Inner projections for two particles in a two-dimensional trap, with van der Waals repulsion

Two particles in ℝ² have H = ½(p₁² + p₂² + r₁² + r₂²) + V in oscillator units, with V = 300/r⁶ at distance r. E is the lowest level with relative angular momentum 3 (as for polarized fermions) and an unexcited centre of mass.

Bounds are rounded outwards (lower ones down, upper ones up). Gaps come from the printed numbers.

Write the state as f(r) times the free r³ exp(−r²/4). On f, H = 5 + K + V, and means ⟨…⟩ have the weight r⁷ exp(−r²/2). Here Krᵏ = k rᵏ − k(k + 6) rᵏ⁻², so Kr = −7/r + r and Kr² = −16 + 2r². Its levels are 0, 2, 4, … ⟨Krᵏ⟩ = 0 and ⟨r⟩ = μ = (35/16)√(π/2) ≈ 2.741625 give ⟨r⁻¹⟩ = (1/7)μ, ⟨r²⟩ = 8, ⟨r³⟩ = 9μ, ⟨r⁴⟩ = 80, ⟨r⁵⟩ = 99μ, ⟨r⁶⟩ = 960, ⟨r⁷⟩ = 1287μ, ⟨r⁸⟩ = 13440, ⟨r⁹⟩ = 19305μ and ⟨r¹⁰⟩ = 215040.

Schwarz's inequality gives V ≥ |g⟩⟨g|/⟨g²/V⟩ for any g. Choosing g = (K − ε)f makes this weaker repulsion solvable: it lifts as many of K's levels above ε as the quadratic form G = ⟨fg⟩ + ⟨g²/V⟩ has negative directions. Try f = 1, with Kf = 0 and 1/V = r⁶/300:
⟨r⁶f²⟩ = ⟨r⁶⟩ = 960.
So G = (16/5)ε² − ε, negative from 0 to 0.313. Hence E − 5 ≥ 0.312.

At ε = 0.907, one level must be lifted:
f = 1 − 0.71r + 0.024r²
g = 4.97/r − 1.291 − 0.06603r + 0.026232r²
⟨fg⟩ ≈ ⟨4.97/r − 4.8197 + 0.96986r + 0.0421293r² − 0.0202094r³ + 0.000629568r⁴⟩ ≈ −0.32541
⟨g²/V⟩ ≈ ⟨0.0823363r⁴ − 0.0427751r⁵ + 0.00336781r⁶ + 0.00143745r⁷ − 0.000211237r⁸ − 0.0000115473r⁹ + 2.29373×10⁻⁶r¹⁰⟩ ≈ 0.32500.
G ≈ −0.00041 < 0, so E − 5 ≥ 0.907. Bazley's projection on 1, 2, 4, 8 and 16 of K's eigenfunctions gives 0.312, 0.666, 0.906, 0.9203 and 0.92541.

Building f from the first n of 1, r, r², …, with Rayleigh–Ritz in the same, encloses E − 5. Gaps are relative to V's shift of this level, about 0.926.
n | lower | upper | gap | time
2 | 0.88 | 1.16 | 30% | 7 ms
3 | 0.907 | 0.968 | 6.6% | 8 ms
4 | 0.908 | 0.935 | 2.9% | 10 ms
6 | 0.9235 | 0.9297 | 0.67% | 20 ms
8 | 0.9248 | 0.9267 | 0.21% | 30 ms
12 | 0.92564 | 0.92583 | 0.021% | 60 ms
16 | 0.925708 | 0.925729 | 0.0023% | 0.12 s
24 | 0.92571453 | 0.92571537 | 9.1×10⁻⁵% | 0.24 s
So 5.92571453 ≤ E ≤ 5.92571537.